The transverse-field Ising model on a singly bridged pair of tetrahedra, at Γ = 3

With Pauli matrices on 8 sites, H = C − Γ Σ Xᵢ and C = Σ J ZᵢZⱼ over 13 bonds:
J = −1 on 1–2, 1–3, 1–4, 2–3, 2–4, 3–4, 4–5, 5–6, 5–7, 5–8, 6–7, 6–8, 7–8
Bound the lowest energy E₀.

Bounds are rounded outwards (lower ones down, upper ones up), and the values g(b) are rounded down before they are summed. Errors come from the printed bounds.

C is least, −13, in 2 configurations, such as all up. So −13 − 8×3 = −37 ≤ E₀ ≤ −24, the energy with every X = 1. Give each site half of its bonds' energy, of size at most ½Σ|J|. Xᵢ anticommutes with that, so E₀ ≥ −6×√(3² + 1.5²) − 2×√(3² + 2²) ≥ −27.336.

No off-diagonal element is positive, so E₀ ≥ min Hψ/ψ over configurations, for any ψ > 0 (Barta). Take ψ = r^(C/2) with r = 0.835. If flipping site i raises C by 2bᵢ, then Hψ/ψ = Σ g(bᵢ) with g(b) = −b/2 − 3×0.835ᵇ, which is at least −3.459 at b = 4, −3.247 at 3, −3.092 at 2, −3.005 at 1, −3 at 0, −3.093 at −1, −3.303 at −2, −3.654 at −3, −4.172 at −4. The worst configuration at each value of C:
C | configurations | down spins of the worst | Hψ/ψ
−13 | 2 | {} | 2g(4) + 6g(3) ≥ −26.4
−11 | 2 | {1,2,3,4} | 6g(3) + 2g(2) ≥ −25.666
−7 | 16 | {1} | g(4) + 3g(3) + g(2) + 2g(1) + g(−3) ≥ −25.956
−5 | 28 | {4} | 3g(3) + g(2) + 3g(1) + g(−4) ≥ −26.02
−3 | 12 | {1,4} | 3g(3) + g(2) + 3g(−1) + g(−2) ≥ −25.415
−1 | 32 | {1,6} | 2g(2) + 4g(1) + 2g(−3) ≥ −25.512
1 | 80 | {1,2,3,5} | 6g(1) + 2g(−4) ≥ −26.374
3 | 66 | {1,2,5} | 3g(1) + 3g(−1) + g(−2) + g(−4) ≥ −25.769
5 | 18 | {1,2,5,6} | 6g(−1) + 2g(−2) ≥ −25.164
So Barta's bound is E₀ ≥ −26.4.

The eigenvector certifies −25.51710 ≤ E₀ ≤ −25.51709. It has mean X ≈ 0.92, and weight ≈ 0.081 on the 2 minima of C. Optimized Barta and Rayleigh bounds, with sizes counted after symmetry, and errors from that upper end relative to the 1.51709 that it gains below −24:
  log ψ ∝ C (1 parameter): −26.383 (57%) and −25.506 (0.73%)
  a weight per bond (3 parameters): −25.905 (26%) and −25.506 (0.73%)
  + ZᵢZⱼ at distance 2 (4 parameters): −25.778 (17%) and −25.5152 (0.12%)
  + all ZᵢZⱼ (5 parameters): −25.708 (13%) and −25.51624 (0.056%)
  + any function of each bᵢ (8 parameters): −25.544 (1.8%) and −25.51703 (<0.01%)
Minimizing ⟨H⟩ subject only to ⟨O†O⟩ ≥ 0 needs no enumeration. It gives −25.604 (5.7%; 17 moments) with O spanned by 1 and single Paulis, −25.604 (5.7%; 30 moments) with bond ZZ too and −25.51722 (<0.01%; 112 moments, 0.1 s) with all bond strings.

The two simple lower bounds at other fields, each retuned:
Γ | anticommutation ≥ | r | Barta ≥ | E₀ ≤
0.25 | −13.16 | 0.44 | −13.15 | −13.07
1 | −15.29 | 0.639 | −14.90 | −14.27
10 | −81.07 | 0.9493 | −80.59 | −80.35